Temple and Schur bounds for V₄ as a centred triangle

All 4 sites are V⁴⁺ (s = 1/2). H = Σ J Sᵢ·Sⱼ over 6 bonds (model values, cm⁻¹):
J = 250 on 1–3
J = 200 on 1–2
J = 180 on 1–4
J = 80 on 2–3
J = 60 on 2–4, 3–4
Bound E(S), the lowest energy of total spin S, and find the ground state's spin.

Bounds are rounded outwards (lower ones down, upper ones up), and the squared elements w and the terms of Schur's sum are rounded up. Errors and differences come from the printed numbers.

With S(…) summing spins, H is H₀ = 80 S₂·S₃ + 60 S(2,3)·S₄ + 200 S₁·S(2,3,4) plus V = 50 S₁·S₃ − 20 S₁·S₄. If S(2,3) and S(2,3,4) have spins a and b, H₀ has Kambe's levels ε = 10 a(a+1) − 70 b(b+1) + 100 S(S+1) − 157.5. Piece by piece,
  50 S₁·S₃ ≥ −50×(1/2)×(1/2 + 1) = −37.5
  −20 S₁·S₄ ≥ −20×(1/2)×(1/2) = −5
So V ≥ −37.5 − 5 = −42.5.

By Weyl, a sector's nth level is at least its nth ε − 42.5; ρ is this bound for n = 2. Its first Kambe state has ⟨H⟩ = η ≥ E, where each bond of V adds J × projection factors × the dot product of the groups it joins. V's squared elements w to other states follow from 6j symbols, and only nonzero ones are listed. Temple gives E ≥ η − Σw/(ρ − η) if η < ρ. The Schur complement gives E ≥ L if L < ρ and Σ w/(ε − 42.5 − L) ≤ η − L.

S = 1, 3 multiplets: (a, b) = (1, 3/2) at ε = −200, (0, 1/2) at −10, (1, 1/2) at 10.
  η = −200 + 50×(1/3)×(−5/4) − 20×(1/3)×(−5/4) = −212.5, and ρ = −52.5.
  To (0, 1/2) at −10: w = 50²×1/6 < 416.7
  To (1, 1/2) at 10: w = (50 + 2×20)²×1/18 = 450
  Temple: E ≥ −212.5 − 866.7/160 ≥ −217.92.
  Schur: L = −217.46 works, as 416.7/164.96 + 450/184.96 ≤ 2.527 + 2.433 = 4.96 ≤ 4.96.

S = 0, 2 multiplets: (a, b) = (0, 1/2) at ε = −210, (1, 1/2) at −190.
  η = −210 + 0 − 20×(−3/4) = −195, and ρ = −232.5.
  To (1, 1/2) at −190: w = 50²×3/16 = 468.75
  Temple fails, as η ≥ ρ.
  Schur: L = −242.4 works, as 468.75/9.9 ≤ 47.349 ≤ 47.4.

Diagonalization certifies −216.605 ≤ E(1) ≤ −216.604. Errors from that upper end, relative to η − E ≈ −212.5 + 216.604 = 4.104, with Schur and Ritz keeping the lowest Kambe states exactly:
  Weyl: ≥ −242.5 (631%)
  Temple: ≥ −217.92 (32%)
  1 state: ≥ −217.46 (21%), ≤ −212.5 (100%)
  2 states: ≥ −217.18 (14%), ≤ −214.58 (49%)
Second-order perturbation theory, −212.5 − 416.7/190 − 450/210 ≈ −216.84, is too low by 5.8% of η − E.

For other spins Weyl gives E(2) ≥ 157.5 from (1, 3/2). That leaves S = 0 and 1 open. With every sector diagonalized, E(0) ≤ −232.499 and any other spin has E ≥ −216.605, so 0 is lowest, by at least 15.894 cm⁻¹.